Temple's inequality for a well between two plateaus

(a) A particle on the line has H = −d²/dx² + V with V = 8 tanh⁴x + tanh²x − tanh x (ħ²/2m = 1). E₀ is its lowest energy. Enclose E₀ from the mean and variance of H in simple states, with a proved bound on the next level.
(b) As in (a), with V = 36 tanh⁴x + tanh²x − tanh x.
(c) As in (a), with V = 60 tanh⁴x + tanh²x − tanh x.

Bounds are rounded outwards (lower ones down, upper ones up), ρ is rounded down, and energy variances are rounded up. Gaps and percentages come from the rounded numbers as printed.

(a) Put t = tanh x ∈ (−1, 1), so that t′ = 1 − t² and V = 8t⁴ + t² − t, which tends to 10 on the left and 8 on the right.

Let E₁ be the bottom of the rest of the spectrum. The Rosen–Morse potential V₀ = 88t²/9 − 8t/9 has levels eₙ = 88/9 − (8/3 − n)² − (16/81)/(8/3 − n)² while 8/3 − n > 2/3, and a continuum from 80/9. Since
  V − V₀ + 13/5 = 8t⁴ − 79t²/9 − t/9 + 13/5 = 8(t² − 11/20)² + (1/45)(t − 5/2)² + 37/900 ≥ 0
min–max gives E₁ ≥ 1559/225 − 13/5 = 974/225.

If E₁ ≥ ρ, then (H − E₀)(H − ρ) ≥ 0, so a state of mean energy η < ρ and variance σ² gives Temple's bounds η − σ²/(ρ − η) ≤ E₀ ≤ η. Take ρ = 17/4.

For ψ = φ = e^(x/4) sech²x, (H − 31/16)ψ = (8t⁴ − 5t²)φ. Averaging over the normalized φ², (n + 4)⟨tⁿ⁺¹⟩ = n⟨tⁿ⁻¹⟩ + (1/2)⟨tⁿ⟩, so ⟨t²⟩ = 17/80, ⟨t⁴⟩ = 61/640, ⟨t⁶⟩ = 225/4096 and ⟨t⁸⟩ = 5907/163840. Then
  (ψ, (H − 31/16)ψ) = ⟨8t⁴ − 5t²⟩ = 61/80 − 17/16 = −3/10
  ‖(H − 31/16)ψ‖² = ⟨64t⁸ − 80t⁶ + 25t⁴⟩ = 5907/2560 − 1125/256 + 305/128 = 757/2560
so η = 31/16 − 3/10 = 131/80 and σ² = 757/2560 − (3/10)² < 0.206. Thus E₀ ≥ 131/80 − 0.206/(17/4 − 131/80) > 1.558.

So 1.558 ≤ E₀ ≤ 1.638, a gap of 4.5% of the zero-point energy (1.77). Numerically (uncertified) E₀ ≈ 1.6156. On the same scale the lower bound misses it by 3.3%, and the upper by 1.3%. By Eckart's inequality this state has a squared overlap of at least (ρ − η)/(ρ − E₀) ≥ (209/80)/(17/4 − 1.558) ≥ 0.97 with the true one.

(b) Put t = tanh x ∈ (−1, 1), so that t′ = 1 − t² and V = 36t⁴ + t² − t, which tends to 38 on the left and 36 on the right.

The Rosen–Morse potential V₀ = 20t² − t has levels eₙ = 20 − (4 − n)² − (1/4)/(4 − n)² while 4 − n > √2/2, and a continuum from 19. Since
  V − V₀ + 13/5 = 36t⁴ − 19t² + 13/5 = 36(t² − 19/72)² + 67/720 ≥ 0
min–max gives E₁ ≥ 395/36 − 13/5 = 1507/180.

Take ρ = 25/3.

For ψ = φ = sech⁴x, (H − 4)ψ = (36t⁴ − 19t² − t)φ. Averaging over the normalized φ², (n + 8)⟨tⁿ⁺¹⟩ = n⟨tⁿ⁻¹⟩, so ⟨t⟩ = 0, ⟨t²⟩ = 1/9, ⟨t³⟩ = 0, ⟨t⁴⟩ = 1/33, ⟨t⁵⟩ = 0, ⟨t⁶⟩ = 5/429 and ⟨t⁸⟩ = 7/1287. Then
  (ψ, (H − 4)ψ) = ⟨36t⁴ − 19t² − t⟩ = 12/11 − 19/9 = −101/99
  ‖(H − 4)ψ‖² = ⟨1296t⁸ − 1368t⁶ − 72t⁵ + 361t⁴ + 38t³ + t²⟩ = 1008/143 − 2280/143 + 361/33 + 1/9 = 2774/1287
so η = 4 − 101/99 = 295/99 and σ² = 2774/1287 − (101/99)² < 1.12. Thus E₀ ≥ 295/99 − 1.12/(25/3 − 295/99) > 2.770.

So 2.770 ≤ E₀ ≤ 2.980, a gap of 6.9% of the zero-point energy (3.04). Numerically (uncertified) E₀ ≈ 2.9280. On the same scale the lower bound misses it by 5.2%, and the upper by 1.7%. By Eckart's inequality this state has a squared overlap of at least (ρ − η)/(ρ − E₀) ≥ (530/99)/(25/3 − 2.77) ≥ 0.962 with the true one.

(c) Put t = tanh x ∈ (−1, 1), so that t′ = 1 − t² and V = 60t⁴ + t² − t, which tends to 62 on the left and 60 on the right.

The Rosen–Morse potential V₀ = 30t² − 5t/3 has levels eₙ = 30 − (5 − n)² − (25/36)/(5 − n)² while 5 − n > √30/6, and a continuum from 85/3. Since
  V − V₀ + 31/8 = 60t⁴ − 29t² + 2t/3 + 31/8 = 60(t² − 1/4)² + (t + 1/3)² + 1/72 ≥ 0
min–max gives E₁ ≥ 8039/576 − 31/8 = 5807/576.

Take ρ = 10.

For ψ = φ = sech⁵x, (H − 5)ψ = (60t⁴ − 29t² − t)φ. Averaging over the normalized φ², (n + 10)⟨tⁿ⁺¹⟩ = n⟨tⁿ⁻¹⟩, so ⟨t⟩ = 0, ⟨t²⟩ = 1/11, ⟨t³⟩ = 0, ⟨t⁴⟩ = 3/143, ⟨t⁵⟩ = 0, ⟨t⁶⟩ = 1/143 and ⟨t⁸⟩ = 7/2431. Then
  (ψ, (H − 5)ψ) = ⟨60t⁴ − 29t² − t⟩ = 180/143 − 29/11 = −197/143
  ‖(H − 5)ψ‖² = ⟨3600t⁸ − 3480t⁶ − 120t⁵ + 841t⁴ + 58t³ + t²⟩ = 25200/2431 − 3480/143 + 2523/143 + 1/11 = 64/17
so η = 5 − 197/143 = 518/143 and σ² = 64/17 − (197/143)² < 1.87. Thus E₀ ≥ 518/143 − 1.87/(10 − 518/143) > 3.329.

So 3.329 ≤ E₀ ≤ 3.623, a gap of 8.0% of the zero-point energy (3.66). Numerically (uncertified) E₀ ≈ 3.5586. On the same scale the lower bound misses it by 6.3%, and the upper by 1.8%. By Eckart's inequality this state has a squared overlap of at least (ρ − η)/(ρ − E₀) ≥ (912/143)/(10 − 3.329) ≥ 0.956 with the true one.